Density-matrix conditions for a seven-site cluster with 16 bonds in the Hubbard model

The seven sites have one orbital each, and the 16 bonds are 1–2–…–7, 1–3, 1–5, 1–6, 1–7, 2–5, 2–7, 3–6, 3–7, 4–6 and 5–7. The Hamiltonian is H = −t Σ hᵢⱼ + U Σ nᵢ↑nᵢ↓, where hᵢⱼ = Σσ (c†ᵢσ cⱼσ + h.c.) hops along a bond. Here t = 1 and U = 2, so energies are in units of t.

We bound E₀, the lowest energy of this finite lattice model with six electrons and any spin, by minimizing ⟨H⟩ under conditions that every two-electron density matrix obeys. The dual solutions are verified in interval arithmetic.

Bounds are rounded outwards (lower ones down, upper ones up). Gaps, gains and their percentages come from the printed numbers.

The one-electron levels are −4.674, −0.787, 0, 0.403, 1, 1.768 and 2.290, so six free electrons close a shell below a gap of 0.403. The best determinant found, with Sᶻ = 1, gives E₀ ≤ −8.232 and a Lanczos vector of spin 1 over 1225 determinants gives E₀ ≤ −8.461, a correlation energy of 0.229.

Averaged over spin rotations and the four permutations of the sites that preserve H, the one- and two-electron density matrices have 287 distinct entries, which fix ⟨H⟩ and are tied by ⟨Σnᵢ⟩ = 6 and ⟨c†c(Σnᵢ − 6)⟩ = 0. Condition D asks for ⟨A†A⟩ ≥ 0 for every combination A of products cc, which gives blocks of 28 singlet and 21 triplet pairs. Alone, it lets all 15 electron pairs take the ground state of two electrons with the one-body terms divided by 5. That energy is at least −1.7070 for a singlet and −1.0923 for a triplet, so E₀ ≥ 15×(−1.7070) = −25.6050. This puts 5.78 electrons in one orbital.

Q does the same for c†c†, and G for c†c less a constant, with 49 charge and 49 spin operators. T1 and T2 ask for ⟨A†A + AA†⟩ ≥ 0 with A made of ccc or of c†cc, in which three-electron terms cancel; T2 has 343 spin-½ and 147 spin-3/2 operators. Symmetry splits the blocks further.

conditions | largest block | seconds | E₀ ≥ | gap/correlation energy
DQ | 17 | 0.07 | −9.079 | 270%
DG | 27 | 0.1 | −8.727 | 116%
DQG | 27 | 0.1 | −8.660 | 87%
DQG + T1 | 50 | 0.3 | −8.571 | 48%
DQG + T2 terms within a bond | 50 | 0.2 | −8.659 | 86%
DQG + T2 terms on any two sites | 71 | 0.3 | −8.644 | 80%
DQG + T1 + T2 | 155 | 2.0 | −8.522 | 27%

The optima found violate the missing conditions by these lowest eigenvalues, for A with a unit vector of coefficients over distinct products of spin orbitals.

optimum | Q (singlet, triplet) | G (charge, spin) | T1 (spin ½, 3/2) | T2 (spin ½, 3/2)
D | −1.9, −1.9 | −0.55, −12 | −1.9, −1.9 | −12, −12
DQ | imposed | −0.085, −0.12 | −0.055, −0.031 | −0.18, −0.15
DG | −0.10, −0.0054 | imposed | −0.12, −0.020 | −0.16, −0.019
DQG | imposed | imposed | −0.019, −0.0094 | −0.030, −0.018
DQG + T1 | imposed | imposed | imposed | −0.0088, −0.0078

A most violated T2 operator at the DQG optimum has 0.3%, 56.3% and 43.4% of its weight on one, two and three sites. Of the 0.138 that T1 and T2 gain together, T1 alone brings 64% and T2 within bonds 1%. Taking one block out of DQG lowers its unrounded bound by 0.163 for G's spin block, 0.117 for D's singlets, 0.066 for Q's singlets, 0.020 for G's charge block and 0.008 for D's triplets, and by under 0.001 for Q's triplets. Some of the uncertified optimal moments compare with the symmetry-averaged trial state's as follows.

moment | DQ | DQG | all five | trial state
⟨n₁⟩ | 0.645 | 0.652 | 0.657 | 0.663
⟨n₂⟩ | 0.905 | 0.926 | 0.937 | 0.956
⟨n₃⟩ | 0.957 | 0.920 | 0.902 | 0.870
⟨n₄⟩ | 1.033 | 1.074 | 1.086 | 1.106
⟨n₆⟩ | 0.857 | 0.856 | 0.859 | 0.872
⟨n₁↑n₁↓⟩ | 0.020 | 0.052 | 0.064 | 0.072
⟨n₂↑n₂↓⟩ | 0.067 | 0.113 | 0.133 | 0.150
⟨n₃↑n₃↓⟩ | 0.080 | 0.090 | 0.100 | 0.091
⟨n₄↑n₄↓⟩ | 0.142 | 0.209 | 0.229 | 0.254
⟨n₆↑n₆↓⟩ | 0.064 | 0.106 | 0.126 | 0.141
⟨h₁₂⟩ | 0.796 | 0.749 | 0.722 | 0.691
⟨h₁₃⟩ | 0.440 | 0.422 | 0.420 | 0.403
⟨h₁₆⟩ | 0.378 | 0.448 | 0.466 | 0.489
⟨h₁₇⟩ | 1.168 | 1.182 | 1.213 | 1.267
⟨h₂₃⟩ | 0.466 | 0.517 | 0.542 | 0.566
⟨S₁·S₂⟩ | −0.143 | −0.074 | −0.057 | −0.043
⟨S₁·S₃⟩ | −0.036 | −0.026 | −0.016 | −0.004
⟨S₁·S₆⟩ | −0.015 | −0.023 | −0.017 | −0.013
⟨S₁·S₇⟩ | −0.322 | −0.208 | −0.205 | −0.209
natural occupation 2 | 1.939 | 1.928 | 1.925 | 1.949
natural occupation 3 | 1.227 | 1.120 | 1.078 | 1.000
natural occupation 4 | 0.713 | 0.839 | 0.897 | 0.989
natural occupation 5 | 0.061 | 0.061 | 0.051 | 0.030

As U varies, the first three rungs give these lower bounds.

U | best determinant | trial spin | E₀ ≤ | DQ | DG | DQG | last gap/correlation energy
−4 | −17.674 | 0 | −18.397 | −61.336 | −18.653 | −18.613 | 30%
1 | −9.446 | 0 | −9.537 | −9.722 | −9.591 | −9.555 | 20%
2 | −8.232 | 1 | −8.461 | −9.079 | −8.727 | −8.660 | 87%
4 | −6.517 | 0 | −7.069 | −8.481 | −7.669 | −7.632 | 102%
8 | −4.900 | 0 | −5.798 | −8.026 | −6.767 | −6.739 | 105%
16 | −3.572 | 0 | −4.688 | −7.699 | −6.165 | −6.124 | 129%